The order of the levels of a one-electron model of Au

In the continuum in three dimensions, H = −½∇² + V(r) in atomic units, with V(r) = −(1 + 78/(1 + 4.3(e^(1.4r) − 1)))/r. The parameters are round model values. A level's label starts with its number of radial nodes plus ℓ + 1. In what order do the bound levels come, as 79 spin-½ particles fill them, and how short a proof does each step have?

Bounds are rounded outwards (lower ones down, upper ones up), and each staircase's heights away from the curve that it bounds, sometimes with an extra margin. Gaps between levels come from the printed numbers.

At a fixed energy ε, w = √r times the radial function obeys w″ = Qw in the variable ln r, with Q = (ℓ + ½)² + 2r²(V − ε). By Sturm's theorem its zeros count the sector's levels below ε, and raising Q can only remove zeros. So a staircase above Q can prove that one level is below ε, and a staircase below Q that the next is above. The table lists consecutive levels from a validated integration, leaving out the deepest, with the running number of states. It then gives the gap to the next level, between the middles of their intervals and relative to the lower one's binding energy, a separating ε, and the fewest steps found for the two staircases, with at most 60 each and round radii.

level | E between | states | gap | ε | steps
4p | −18.89 and −18.88 | 36 | 35% | −14 | 28 + 42
4d | −12.32 and −12.31 | 46 | 70% | −6 | 11 + 7
4f | −3.672 and −3.671 | 60 | 3.9% | – | none found
5s | −3.527 and −3.526 | 62 | 32% | – | none found
5p | −2.390 and −2.389 | 68 | 75% | −1.1 | 21 + 26
5d | −0.5933 and −0.5932 | 78 | 50% | – | none found
6s | −0.2971 and −0.2970 | 80 | 51% | – | none found
6p | −0.1459 and −0.1458 | 86 | 42% | – | none found
7s | −0.08518 and −0.08517 | 88 | 31% | – | none found
7p | −0.05864 and −0.05863 | 94 | – | – | –
In this model the 79 particles leave one place free in 6s.

One of these pairs of staircases is written out below. On a step of height ±k², let a be k times its length in ln r. Then y = w′/w becomes k(y + k tanh a)/(k + y tanh a) for +k², and k(y − k tan a)/(k + y tan a) for −k². A finite first step starts w at y = k, and the last step adds a zero if it's entered with y < −k. A wall is an infinitely high step, which starts w at zero or ends the count. Each row gives the radius where a step ends, its height (proved in interval arithmetic), a, the new y and the zeros so far. The proof itself uses unrounded a and y.

For 4d < −6, Q = 6.25 − 2r + 12r² − 1560r/(43e^(1.4r) − 33), and a staircase above Q must give at least two zeros:
r | height | a | y | zeros
0.045 | 6.26 | – | 2.502 | 0
0.071 | 0.7 | 0.3815 | 1.344 | 0
0.097 | −1.47 | 0.3783 | 0.5983 | 0
0.125 | −3.14 | 0.4494 | −0.2204 | 0
0.18 | −4.51 | 0.7744 | −2.558 | 0
0.5 | −6.29 | 2.562 | −0.5500 | 1
0.6 | −4.68 | 0.3944 | −1.622 | 1
0.73 | −1.98 | 0.2760 | −3.000 | 1
0.92 | 2.89 | 0.3933 | −6.958 | 1
1.5 | 22.9 | 2.339 | 5.292 | 2
∞ | wall | – | – | 2

For 4f > −6, Q = 12.25 − 2r + 12r² − 1560r/(43e^(1.4r) − 33), and a staircase below Q must give no zeros:
r | height | a | y | zeros
0.11 | 2.17 | – | 1.473 | 0
0.16 | 0.23 | 0.1797 | 1.008 | 0
0.21 | −0.91 | 0.2594 | 0.5895 | 0
0.49 | −1.72 | 1.111 | −1.080 | 0
0.64 | −0.45 | 0.1792 | −1.696 | 0
0.9 | 2.08 | 0.4917 | −2.236 | 0
∞ | 8.33 | – | k ≈ 2.886 | 0